Ground-state bootstrap of a loop of four Josephson junctions

Superconducting islands 1, 2 and 3 and the ground, 0, are joined by the junctions 1–0, 1–3, 2–0 and 2–3 (flux phase π/2). A junction of the default area, 1, has capacitance C and Josephson energy 1, in units of e²/2C. A further capacitance C joins each of 1–2 and 2–3. H = 4nᵀc⁻¹n + V, where c is the capacitance matrix in units of C, nⱼ = −i ∂/∂φⱼ counts Cooper pairs, with no cut-off, and
  V = −cos φ₁ − cos φ₂ − cos(φ₁ − φ₃) + sin(φ₂ − φ₃).
Bound the ground energy E₀ on both sides.

Bounds, including derived ones, are rounded outwards (lower ones down, upper ones up). Gaps and growth factors come from the printed numbers.

Here c = [3, −1, −1; −1, 4, −2; −1, −2, 3], so the charging energy is (32n₁² + 40n₁n₂ + 48n₁n₃ + 32n₂² + 56n₂n₃ + 44n₃²)/13. For an angle θ, write i[H, θ] = 2κm with [θ, m] = i, and V′ = i[m, V]. The stationarity of m sin tθ is the recursion 2κt⟨m cos tθ m⟩ = ⟨V′ sin tθ⟩ − ½κt³⟨cos tθ⟩. For instance, at t = 1:
  θ = φ₁: κ = 32/13, m = n₁ + 0.625n₂ + 0.75n₃, V′ = sin φ₁ + 0.625 sin φ₂ + 0.25 sin(φ₁ − φ₃) − 0.125 cos(φ₂ − φ₃)
    ⟨m cos θ m⟩ = (104 − 256⟨cos φ₁⟩ + 26⟨cos φ₃⟩ − 104⟨cos 2φ₁⟩ − 65⟨cos(φ₁ + φ₂)⟩ + 65⟨cos(φ₁ − φ₂)⟩ − 26⟨cos(2φ₁ − φ₃)⟩ − 13⟨sin(φ₁ + φ₂ − φ₃)⟩ − 13⟨sin(φ₁ − φ₂ + φ₃)⟩)/1024
  θ = φ₁ − φ₃: κ = 28/13, m = (2n₁ − 2n₂ − 5n₃)/7, V′ = (2 sin φ₁ − 2 sin φ₂ + 7 sin(φ₁ − φ₃) + 3 cos(φ₂ − φ₃))/7
    ⟨m cos θ m⟩ = (91 + 26⟨cos φ₃⟩ − 196⟨cos(φ₁ − φ₃)⟩ + 39⟨sin(φ₁ − φ₂)⟩ − 26⟨cos(2φ₁ − φ₃)⟩ + 26⟨cos(φ₁ + φ₂ − φ₃)⟩ − 26⟨cos(φ₁ − φ₂ − φ₃)⟩ − 91⟨cos(2φ₁ − 2φ₃)⟩ + 39⟨sin(φ₁ + φ₂ − 2φ₃)⟩)/784

For a real periodic F, H is the local energy ε = (H exp F)/exp F plus a positive form in the operators ∂ⱼ − ∂ⱼF. Take
  F = 0.28 cos φ₁ + 0.28 cos φ₂ + 0.32 cos(φ₁ − φ₃) − 0.39 sin(φ₂ − φ₃)
  ∂₁F = −0.28 sin φ₁ − 0.32 sin(φ₁ − φ₃)
  ∂₂F = −0.28 sin φ₂ − 0.39 cos(φ₂ − φ₃)
  ∂₃F = 0.32 sin(φ₁ − φ₃) + 0.39 cos(φ₂ − φ₃)
  ε = (−27317 − 20200 cos φ₁ − 20200 cos φ₂ − 3584 cos φ₃ − 2184 sin φ₃ + 6272 cos 2φ₁ + 7840 cos(φ₁ + φ₂) − 20200 cos(φ₁ − φ₃) − 7840 cos(φ₁ − φ₂) − 7488 sin(φ₁ − φ₂) + 6272 cos 2φ₂ + 26000 sin(φ₂ − φ₃) + 3584 cos(2φ₁ − φ₃) − 3584 cos(φ₁ + φ₂ − φ₃) + 2184 sin(φ₁ + φ₂ − φ₃) + 2184 sin(φ₁ − φ₂ + φ₃) + 3584 cos(φ₁ − φ₂ − φ₃) − 2184 sin(2φ₂ − φ₃) + 7168 cos(2φ₁ − 2φ₃) − 7488 sin(φ₁ + φ₂ − 2φ₃) − 7605 cos(2φ₂ − 2φ₃))/65000
A sum of squares proves ε ≥ −1.48, so E₀ ≥ −1.48.

At level L, an operator O combines products of up to L of V's exponentials, and of up to L − 1 with one nⱼ. Every state has ⟨O†O⟩ ≥ 0, and the ground state is stationary and has ⟨O†[H, O]⟩ ≥ 0 too. The least and greatest ⟨H⟩ that they allow bound E₀, by exactly checked semidefinite duals. The gap is from the lower bound to the best trial energy, relative to the energy gained from V, −E₀ ≈ 0.910.

L | operators | lower, from ⟨O†O⟩ alone | lower | upper | gap | seconds
1 | 12 | −1.348 | −1.138 | none | 0.25 | 0.1
2 | 62 | −0.949 | −0.9188 | 0.760 | 0.0096 | 40

Trial states give E₀ ≤ −0.426 (a product state) and E₀ ≤ −0.9101 (all |nⱼ| ≤ 9). With constraints left out at level 2:

restriction | lower | distance from the best trial energy grows by
⟨O†[H, O]⟩ ≥ 0 only at level 1, stationarity kept | −0.943 | ×3.8
no product of two exponentials | −0.977 | ×7.7
no new operator uses φ₂ − φ₃ | −0.958 | ×5.5

The constraints bound other means too. The last two columns are uncertified.

mean of | certified at level 2, with ⟨H⟩ ≤ the trial energy | an optimum of ⟨O†O⟩ ≥ 0 at level 1 | product state
cos φ₁ | [0.358, 0.436] | 0.50 | 0.39
cos(φ₁ − φ₃) | [0.393, 0.476] | 0.51 | 0.054
cos φ₂ | [0.358, 0.436] | 0.50 | 0.39
sin(φ₂ − φ₃) | [−0.561, −0.479] | −0.54 | −0.054

With a flux phase of 0 on junction 2–3 instead, level 2 and a trial state put E₀ in [−1.032, −1.017], lower by at least 0.0982. With a flux phase of π on junction 2–3 instead, level 2 and a trial state put E₀ in [−0.7784, −0.7748], higher by at least 0.131. The harmonic approximation min V + ½Σω, with min V ≈ −3.6955 and ω ≈ 1.758, 2.332, 2.719, gives −0.291, which is provably too high.